Is there a complete gap above band 3 of a hexagonal lattice with plane group p31m?

An atom in the infinite continuum has H = −∇² + V with

V = 0.8 [cos x + cos y + cos(x − y)] + 0.6 [cos(2x − y) + cos(x − 2y) + cos(x + y)] − 0.6 [sin(2x − y) − sin(x − 2y) − sin(x + y)].

The coordinates are the phases bᵢ·r of the cell's reciprocal basis, so ∇² = ∂x² + ∂x∂y + ∂y², with energies in units of ħ²b₁²/2m. Reciprocal vectors G = (h, j) have integer entries, and |G|² = h² + hj + j². Bound Δ = min E₄(k) − max E₃(k), over the whole Brillouin zone of the primitive cell.

Bounds are rounded outwards (lower ones down, upper ones up), and squared distances are rounded up. Percentages and bounds on Δ come from the printed numbers, unless marked “before rounding” or “by slope”.

Term by term V ≥ −(0.8×3 + 0.6×3 + 0.6×3) = −6, and subdividing the cell proves V ≥ v = −2.63. Treated as separate oscillators (uncertified), the wells give Δ ≈ 2.6.

well at (in units of π) | per primitive cell | V | curvatures κ | quanta √(2κ) | lowest level
(0, 1.25) | 3 | −2.63 | 3.30, 3.96 | 2.57, 2.81 | 0.06

Symmetry and time reversal leave 1/12 of the zone, a triangle with corners Γ = (0, 0), M = (1/2, 0) and K = (1/3, 1/3), where |k|² ≤ 1/3. Plane waves up to a cutoff give upper bounds. On the rest H(k) ≥ d(G) = (|G| − |k|max)² − 2.63. If every d exceeds 1.1, subtracting Σ V|G⟩⟨G|V/(d − 1.1) over them (Schur) gives a lower matrix, whose levels below 1.1 are lower bounds at every k. Where a coarse search puts the edges, the two matrices give:

G² up to | waves | least d | E₃ at Γ | E₄ at Γ
3 | 13 | (√4 − 0.577)² − 2.63 ≈ −0.6 | ≤ −0.040, no lower bound | ≤ 0.801, no lower bound
4 | 19 | (√7 − 0.577)² − 2.63 ≈ 1.6 | [−0.930, −0.176] | [0.026, 0.788]
13 | 55 | (√16 − 0.577)² − 2.63 ≈ 9.1 | [−0.24435, −0.24373] | [0.71592, 0.71677]
27 | 97 | (√28 − 0.577)² − 2.63 ≈ 19.6 | [−0.244055, −0.244052] | [0.716303, 0.716305]

With 97 waves, the symmetry points and corners show that Δ ≤ 0.717 + 0.245 = 0.962:

k | levels for V = 0 | lower bands, roughly | E₃ | E₄
Γ | 0, 1 (×6) | −0.65, −0.24 | [−0.245, −0.244] | [0.716, 0.717]
M | 1/4 (×2), 3/4 (×2) | −0.54, −0.43 | [−0.271, −0.270] | [0.808, 0.809]
K | 1/3 (×3), 4/3 (×3) | −0.48, −0.48 | [−0.291, −0.290] | [0.990, 0.991]

In between, use that H(k) − |k|² is affine in k. Cut the domain into six cells and freeze the three lowest states of each centre. Their top Ritz value is at least E₃ and convex in k, so the corners prove E₃ ≤ −0.226:

corners | top Ritz value there
Γ, (1/8, 0), (1/12, 1/12) | −0.226, −0.244, −0.243
(1/12, 1/12), (1/4, 0), (1/6, 1/6) | −0.239, −0.243, −0.254
(1/8, 0), (1/4, 0), (1/12, 1/12) | −0.244, −0.248, −0.240
(1/6, 1/6), (1/3, 1/12), K | −0.245, −0.251, −0.254
(1/4, 0), M, (1/6, 1/6) | −0.245, −0.240, −0.234
(1/3, 1/12), M, K | −0.259, −0.237, −0.245

For E₄, cut the domain afresh, and in each cell add to the lower matrix a large multiple of the projector on the centre's three lowest states. That has rank three, so the least eigenvalue μ is still at most E₄. For any point c, μ − |k − c|² is concave in k, so its least value at the corners bounds the whole cell. With rounded entries this gives E₄ ≥ 0.709:

corners | μ there | c | squared distance to c | least difference
Γ, (1/8, 0), (1/24, 1/24) | 0.710, 0.724, 0.720 | (0.01, 0) | 0.001, 0.014, 0.005 | 0.709
(1/24, 1/24), (1/8, 0), (1/12, 1/12) | 0.718, 0.727, 0.732 | (1/24, 1/24) | 0, 0.006, 0.006 | 0.718
(1/12, 1/12), (1/4, 0), (1/6, 1/6) | 0.727, 0.754, 0.782 | (1/12, 1/12) | 0, 0.021, 0.021 | 0.727
(1/8, 0), (1/4, 0), (1/12, 1/12) | 0.727, 0.759, 0.728 | (0.11, 0.03) | 0.001, 0.017, 0.003 | 0.725
(1/6, 1/6), M, K | 0.772, 0.762, 0.954 | (0.35, 0.07) | 0.026, 0.017, 0.066 | 0.745
(1/4, 0), M, (1/6, 1/6) | 0.758, 0.802, 0.765 | (0.26, 0.06) | 0.005, 0.047, 0.011 | 0.753

Conversely, E₃ ≥ −0.244055 at Γ and E₄ ≤ 0.716305 there too, so Δ ≤ 0.960360. The slack is the distance to that, as a share of its size. Now bisect the worst cell repeatedly, each half keeping its parent's bound if that is better. Here the corner values and distances aren't rounded. For comparison, the last column uses only that √(E + 2.63) has slope at most 1 in k, with at least as many cells.

cells | max E₃ ≤ | min E₄ ≥ | Δ ≥ | slack | time | Δ ≥, by slope
1 + 1 | −0.049 | 0.586 | 0.635 | 34% | 22 ms | −1.277
6 + 6 | −0.226 | 0.710 | 0.936 | 2.5% | 0.2 s | −0.001
24 + 24 | −0.24389 | 0.71630 | 0.96019 | 0.018% | 0.6 s | 0.528

So 0.96019 ≤ Δ ≤ 0.960360, and the gap is complete. Before rounding, the cutoff's uncertainty in the two levels behind the upper bound makes up 2.1% of this interval. Discarding the cells whose bounds rule them out puts the maximum within 0.073 of Γ and the minimum within 0.0023 of Γ, up to symmetry. The oscillator estimate is about 2.7 times the gap.

The same proof at other depths gives:

V scaled by | max E₃ | min E₄ | Δ
0.25 | [0.739, 0.740] | [0.857, 0.858] | [0.117, 0.119]
0.5 | [0.440, 0.441] | [0.880, 0.881] | [0.439, 0.441]
0.75 | [0.110, 0.111] | [0.804, 0.805] | [0.693, 0.695]
1 | [−0.244055, −0.24389] | [0.71630, 0.716305] | [0.96019, 0.960360]